He₂³⁺ at a bond length of 0.3: bounding the mean inverse distance from a nucleus from both sides by a moment bootstrap

An electron moves around two fixed nuclei on the z axis: A, of charge 2, at z = −0.15, and B, of charge 2, at z = 0.15. Its distances are a from A and b from B. E is the ground-state energy. In atomic units, without the constant Coulomb energy between A and B,
  H = −∇²/2 + V, with V = −2/a − 2/b.
Take it as known from a trial state that E ≤ −6.68593. The trial state's other means are not bounds, however. The task is to bound the mean inverse distance from a nucleus in the exact state, without a basis set.

Use the prolate spheroidal coordinates λ = 10(a + b)/3 and μ = 10(a − b)/3, and let p = λ² − μ², so that λ ≥ 1, −1 ≤ μ ≤ 1 and V = −80λ/(3p). The lowest state is unique and has no nodes, so it is a function of λ and μ that is even in μ. With Δ = ∇²,
  |∇λ|² = 400(λ² − 1)/(9p), |∇μ|² = 400(1 − μ²)/(9p), ∇λ·∇μ = 0, Δλ = 800λ/(9p), Δμ = −800μ/(9p).
The quantity to bound is the mean of O = 20λ/(3p). In the trial state, which comes from a large variational calculation, this mean is about 2.971 (computed).

Let ψ be the lowest state, ⟨X⟩ the mean of X with weight |ψ|², and g = ∇ ln ψ. For any function f, ⟨f(H − E)⟩ = 0, which after integrating by parts reads
  ⟨f|g|²/2 + f(V − E) − Δf/4⟩ = 0.
For any vector field Y, integrating by parts gives
  ⟨Y·g + div Y/2⟩ = 0,
where div(h∇v) = ∇h·∇v + hΔv. Here Y and ∇f must stay bounded near the charges, have no jumps, and grow at most like a power, so that no boundary term is left. The bootstrap keeps a few of these identities, forgets that they come from a wave function, and allows any probability distribution of the configuration and of g that satisfies them. The bound is the most extreme mean of any allowed distribution. An identity that this distribution already satisfies can't improve it alone. One that it violates may not either, if other distributions tie with it. To prove a bound, add the identities with multipliers, so that f and Y become sums. Completing the square in g gives
  ⟨f(V − E) − Δf/4 + div Y/2 − |Y|²/(2f)⟩ ≤ 0, provided that f ≥ 0.
As f ≥ 0, this stays true with E raised to −6.68593. Call the function in these brackets U. Then if O + U ≥ C everywhere, ⟨O⟩ ≥ C, and if O − U ≤ C everywhere, ⟨O⟩ ≤ C. “Proved” means that this was verified rigorously for all configurations by Bernstein subdivision. Proved bounds are rounded outwards. Limits are for ε → 0⁺, and a vanishing probability can still add to a mean that is large there. The distributions are rounded, so they meet even the kept identities only to within about 3% of their terms.

Each round scans a list of 26 simple identities for single additions, taking each f with its matching Y. It also looks for groups, by adding all the identities up to some degree and, if they gain, dropping the least useful in turn. It sets aside additions that gain too little, are numerically doubtful, or would bring more than 6 new identities or 14 in all. Of the rest it keeps the one with the largest estimate of ln(old gap/new gap)/(n + 1), even if another has a better bound. Here n is the number of identities added, and the gap is to the trial state's mean of O. Any other additions shown are picked afterwards, and only if their bounds are worse and don't nearly tie. The tests on the distributions also come afterwards, and play no part in the choice.

First the lower bound. Start with (1) and (2):
  (1) f = 1: ⟨|g|²⟩/2 − 80⟨λ/p⟩/3 − E = 0.
  (2) Y = ∇λ: ⟨∇λ·g⟩ + 400⟨λ/p⟩/9 = 0.
With f = 0.583 and Y = 0.2∇λ, ⟨O⟩ ≥ 2.37 is proved.
The allowed distribution with the smallest ⟨O⟩ is about this one (computed), which no wave function has:
  probability 1 at λ = 6, μ = 1 (on the axis, 0.75 from B), with g = −0.343∇λ
  probability 0.37ε at λ = 1 + ε, μ = 1 (at B), with g = −0.343∇λ

Round 1. Some of the candidate identities, tested on this distribution with E = −6.68593:
  (3) Y = μ∇μ: ⟨μ∇μ·g⟩ + 200⟨1/p⟩/9 − 200⟨μ²/p⟩/3 = 0.
    Here the left side is 0 + 4.7 − 14.2 ≈ −9.5.
  (4) Y = μ²∇λ: ⟨μ²∇λ·g⟩ + 400⟨λμ²/p⟩/9 = 0.
    Here the left side is −15.2 + 15.8 ≈ 0.6.
  (5) f = λ²: ⟨λ²|g|²⟩/2 + 200⟨1/p⟩/9 − 200⟨λ²/p⟩/3 − 80⟨λ³/p⟩/3 − E⟨λ²⟩ = 0.
    Here the left side is 94 + 5 − 81 − 170 + 241 ≈ 89.
  (6) Y = λ²∇λ: ⟨λ²∇λ·g⟩ + 800⟨λ³/p⟩/9 − 400⟨λ/p⟩/9 = 0.
    Here the left side is −549 + 565 − 16 ≈ 0.
  (7) f = λ: ⟨λ|g|²⟩/2 − 200⟨λ/p⟩/9 − 80⟨λ²/p⟩/3 − E⟨λ⟩ = 0.
    Here the left side is 15.7 − 7.9 − 32.4 + 40.1 ≈ 15.5.
  (8) Y = λ∇λ: ⟨λ∇λ·g⟩ + 200⟨λ²/p⟩/3 − 200⟨1/p⟩/9 = 0.
    Here the left side is −91.5 + 80.9 − 4.7 ≈ −15.3.
Adding identities to those kept so far would give (computed):
  (3): ⟨O⟩ ≥ 2.63
  (4): no gain (meaning under about 1% of what is left to gain)
  (5) and (6): ⟨O⟩ ≥ 2.44
  (3), (7) and (8): ⟨O⟩ ≥ 2.85
Keep (3), (7) and (8). Leaving one of them out would give, for example (computed):
  (7) and (8) alone: ⟨O⟩ ≥ 2.79
  (3) and (7) alone: ⟨O⟩ ≥ 2.63
With f = 0.857 + 0.146λ and Y = (0.4 + 0.08λ)∇λ − 0.08μ∇μ, ⟨O⟩ ≥ 2.846 is proved.
The allowed distribution with the smallest ⟨O⟩ is about this one (computed), which no wave function has:
  probability 0.73 at λ = 3.4, μ = 1 (on the axis, 0.36 from B), with g = −0.497∇λ + 0.059∇μ
  probability 0.27 at λ = 1.4, μ = 0 (in the midplane), with g = −0.482∇λ
  probability 0.31ε at λ = 1/ε + 1, μ = 1 (far away, on the axis, on the side of B), with g = −0.548∇λ

Round 2. Some of the candidate identities, tested on this distribution with E = −6.68593:
  (9) Y = λμ∇μ: ⟨λμ∇μ·g⟩ + 200⟨λ/p⟩/9 − 200⟨λμ²/p⟩/3 = 0.
    Here the left side is 0 + 9.5 − 15.7 ≈ −6.2.
  (10) f = μ²: ⟨μ²|g|²⟩/2 − 200⟨1/p⟩/9 + 200⟨μ²/p⟩/3 − 80⟨λμ²/p⟩/3 − E⟨μ²⟩ = 0.
    Here the left side is 4.01 − 4.60 + 4.61 − 6.27 + 4.88 ≈ 2.63.
  (4) as above.
    Here the left side is −16.1 + 10.4 ≈ −5.7.
Adding identities to those kept so far would give (computed):
  (9): ⟨O⟩ ≥ 2.968
  (4) and (10): ⟨O⟩ ≥ 2.929
  (4): ⟨O⟩ ≥ 2.926
Keep (9). With f = 0.5513 + 0.22789λ and Y = (0.273 + 0.125λ)∇λ + (−0.0107μ − 0.023λμ)∇μ, ⟨O⟩ ≥ 2.9676 is proved.
The allowed distribution with the smallest ⟨O⟩ is about this one (computed), which no wave function has:
  probability 0.924 at λ = 2.91, μ = 0.59 (0.35 from B), with g = −0.524∇λ + 0.038∇μ
  probability 0.076 at λ = 1, μ = 0.58 (between A and B, 0.063 from B), with g = −0.511∇λ + 0.025∇μ
  probability 0.38ε at λ = 1/ε + 1, μ = 0 (far away, in the midplane), with g = −0.549∇λ

Round 3. Some of the candidate identities, tested on this distribution with E = −6.68593:
  (11) Y = λμ³∇μ: ⟨λμ³∇μ·g⟩ + 200⟨λμ²/p⟩/3 − 1000⟨λμ⁴/p⟩/9 = 0.
    Here the left side is 0.09 + 10.3 − 5.9 ≈ 4.5.
  (12) Y = λμ²∇λ: ⟨λμ²∇λ·g⟩ + 200⟨λ²μ²/p⟩/3 − 200⟨μ²/p⟩/9 = 0.
    Here the left side is −20.0 + 24.9 − 1.7 ≈ 3.2.
  (10) as above.
    Here the left side is 1.81 − 5.07 + 5.21 − 4.10 + 2.32 ≈ 0.17.
  (4) as above.
    Here the left side is −6.89 + 6.84 ≈ −0.05.
Adding identities to those kept so far would give (computed):
  (11): ⟨O⟩ ≥ 2.9691
  (12): no gain
  (4) and (10): ⟨O⟩ ≥ 2.9682
Keep (11). With f = 0.55028 + 0.22709λ and Y = (0.2721 + 0.12456λ)∇λ + (−0.01066μ − 0.023λμ + 0.00034λμ³)∇μ, ⟨O⟩ ≥ 2.96901 is proved.
The allowed distribution with the smallest ⟨O⟩ is about this one (computed), which no wave function has:
  probability 0.844 at λ = 2.93, μ = 0.53 (0.36 from B), with g = −0.524∇λ + 0.034∇μ
  probability 0.076 at λ = 1, μ = 0 (between A and B, in the midplane), with g = −0.51∇λ
  probability 0.067 at λ = 2.5, μ = 1 (on the axis, 0.23 from B), with g = −0.522∇λ + 0.06∇μ
  probability 0.013 at λ = 2.5, μ = 0 (in the midplane), with g = −0.522∇λ
  probability 0.39ε at λ = 1/ε + 1, μ = 1 (far away, on the axis, on the side of B), with g = −0.549∇λ + 0.1∇μ
  probability 0.071ε at λ = 1 + ε, μ = 1 (at B), with g = −0.51∇λ + 0.043∇μ

Round 4. Some of the candidate identities, tested on this distribution with E = −6.68593:
  (10) as above.
    Here the left side is 1.73 − 5.07 + 5.12 − 4.03 + 2.03 ≈ −0.22.
  (4) as above.
    Here the left side is −6.60 + 6.71 ≈ 0.11.
  (5) as above.
    Here the left side tends to +∞.
  (6) as above.
    Here the left side tends to −∞.
  (13) Y = μ³∇μ: ⟨μ³∇μ·g⟩ + 200⟨μ²/p⟩/3 − 1000⟨μ⁴/p⟩/9 = 0.
    Here the left side is 0.02 + 5.12 − 6.25 ≈ −1.11.
  (14) f = μ⁶: ⟨μ⁶|g|²⟩/2 − 1000⟨μ⁴/p⟩/3 + 1400⟨μ⁶/p⟩/3 − 80⟨λμ⁶/p⟩/3 − E⟨μ⁶⟩ = 0.
    Here the left side is 0.5 − 18.8 + 23.6 − 2.0 + 0.6 ≈ 3.9.
Adding identities to those kept so far would give (computed):
  (4) and (10): ⟨O⟩ ≥ 2.96924
  (4): no gain
  (4), (5), (6), (10), (13) and (14): ⟨O⟩ ≥ 2.97093
Keep (4), (5), (6), (10), (13) and (14). Leaving one of them out would give, for example (computed):
  (4), (5), (6), (10) and (13) alone: ⟨O⟩ ≥ 2.97086
  (4), (5), (6), (10) and (14) alone: ⟨O⟩ ≥ 2.96957
With f = 0.5583133 + 0.21792λ + 0.00147λ² − 0.04416μ² + 0.000025μ⁶ and Y = (0.272653 + 0.12095λ + 0.0008λ² − 0.0246μ²)∇λ + (−0.0582142μ − 0.02094λμ + 0.0039μ³ + 0.000393λμ³)∇μ, ⟨O⟩ ≥ 2.970926 is proved.

Now the upper bound. Start with (1) and (2).
With f = 0.58 and Y = 0.5∇λ, ⟨O⟩ ≤ 5.8 is proved.
The allowed distribution with the largest ⟨O⟩ is about this one (computed), which no wave function has:
  probability 1 at λ = 6, μ = 1 (on the axis, 0.75 from B), with g = −0.862∇λ
  probability 1.3ε at λ = 1 + ε, μ = 1 (at B), with g = −0.862∇λ

Round 1. Some of the candidate identities, tested on this distribution with E = −6.68593:
  (9) as above.
    Here the left side is 0 + 18.3 − 54.8 ≈ −36.5.
  (4) as above.
    Here the left side is −38.3 + 36.5 ≈ −1.8.
  (3) as above.
    Here the left side is 0 + 15.1 − 45.2 ≈ −30.1.
Adding identities to those kept so far would give (computed):
  (9): ⟨O⟩ ≤ 3.86
  (4): no gain
  (3): ⟨O⟩ ≤ 3.47
Keep (3). With f = 1.13 and Y = 0.7∇λ − 0.17μ∇μ, ⟨O⟩ ≤ 3.47 is proved.
The allowed distribution with the largest ⟨O⟩ is about this one (computed), which no wave function has:
  probability 1 at λ = 2.1, μ = 0.6 (0.23 from B), with g = −0.619∇λ + 0.09∇μ

Round 2. Some of the candidate identities, tested on this distribution with E = −6.68593:
  (7) as above.
    Here the left side is 15.1 − 11.5 − 29.0 + 14.0 ≈ −11.4.
  (8) as above.
    Here the left side is −48.6 + 72.6 − 5.5 ≈ 18.5.
  (9) as above.
    Here the left side is 0.8 + 11.5 − 12.4 ≈ −0.1.
  (10) as above.
    Here the left side is 2.59 − 5.49 + 5.93 − 4.98 + 2.41 ≈ 0.46.
  (4) as above.
    Here the left side is −8.34 + 8.30 ≈ −0.04.
  (5) as above.
    Here the left side is 31.7 + 5.5 − 72.6 − 61.0 + 29.5 ≈ −66.9.
Adding identities to those kept so far would give (computed):
  (9): no gain
  (4) and (10): ⟨O⟩ ≤ 3.45
  (5), (7) and (8): ⟨O⟩ ≤ 3.11
  (4): no gain
Keep (5), (7) and (8). Leaving one of them out would give, for example (computed):
  (7) and (8) alone: no gain
  (5) and (7) alone: ⟨O⟩ ≤ 3.16
With f = 1.929 − 0.195λ + 0.007λ² and Y = (0.97 − 0.065λ)∇λ − 0.21μ∇μ, ⟨O⟩ ≤ 3.112 is proved.
The allowed distribution with the largest ⟨O⟩ is about this one (computed), which no wave function has:
  probability 0.53 at λ = 1.69, μ = 0.62 (0.16 from B), with g = −0.531∇λ + 0.08∇μ
  probability 0.47 at λ = 4.54, μ = 0 (in the midplane), with g = −0.568∇λ

Round 3. Some of the candidate identities, tested on this distribution with E = −6.68593:
  (6) as above.
    Here the left side is −260 + 282 − 21 ≈ 1.
  (9) as above.
    Here the left side is 0.5 + 10.4 − 9.3 ≈ 1.6.
  (4) as above.
    Here the left side is −3.61 + 6.19 ≈ 2.58.
  (10) as above.
    Here the left side is 0.97 − 5.27 + 5.50 − 3.71 + 1.36 ≈ −1.15.
Adding identities to those kept so far would give (computed):
  (6): ⟨O⟩ ≤ 3.099
  (9): ⟨O⟩ ≤ 3.088
  (6) and (9): ⟨O⟩ ≤ 3.074
  (4): ⟨O⟩ ≤ 3.088
  (4) and (10): ⟨O⟩ ≤ 3.079
Keep (6) and (9). With f = 1.723 − 0.29λ + 0.013λ² and Y = (0.82 − 0.11λ + 0.003λ²)∇λ + (0.02λμ − 0.21μ)∇μ, ⟨O⟩ ≤ 3.078 is proved.
The allowed distribution with the largest ⟨O⟩ is about this one (computed), which no wave function has:
  probability 0.57 at λ = 1.76, μ = 0.6 (0.17 from B), with g = −0.507∇λ + 0.084∇μ
  probability 0.43 at λ = 4.7, μ = 0.6 (0.62 from B), with g = −0.571∇λ + 0.11∇μ

Round 4. Some of the candidate identities, tested on this distribution with E = −6.68593:
  (13) as above.
    Here the left side is 0.12 + 5.47 − 3.28 ≈ 2.31.
  (15) f = λ³: ⟨λ³|g|²⟩/2 + 200⟨λ/p⟩/3 − 400⟨λ³/p⟩/3 − 80⟨λ⁴/p⟩/3 − E⟨λ³⟩ = 0.
    Here the left side is 328 + 31 − 425 − 311 + 319 ≈ −58.
  (16) Y = λ³∇λ: ⟨λ³∇λ·g⟩ + 1000⟨λ⁴/p⟩/9 − 200⟨λ²/p⟩/3 = 0.
    Here the left side is −1150 + 1290 − 70 ≈ 70.
  (4) as above.
    Here the left side is −7.36 + 7.35 ≈ −0.01.
Adding identities to those kept so far would give (computed):
  (13): ⟨O⟩ ≤ 3.064
  (15) and (16): ⟨O⟩ ≤ 3.050
  (4): no gain
Keep (15) and (16). Leaving one of them out would give, for example (computed):
  (15) alone: no gain
With f = 1.446 − 0.078λ − 0.04λ² + 0.00365λ³ and Y = (0.78 − 0.05λ − 0.02λ² + 0.002λ³)∇λ + (0.02λμ − 0.204μ)∇μ, ⟨O⟩ ≤ 3.053 is proved.

Together, 2.970926 ≤ ⟨O⟩ ≤ 3.053.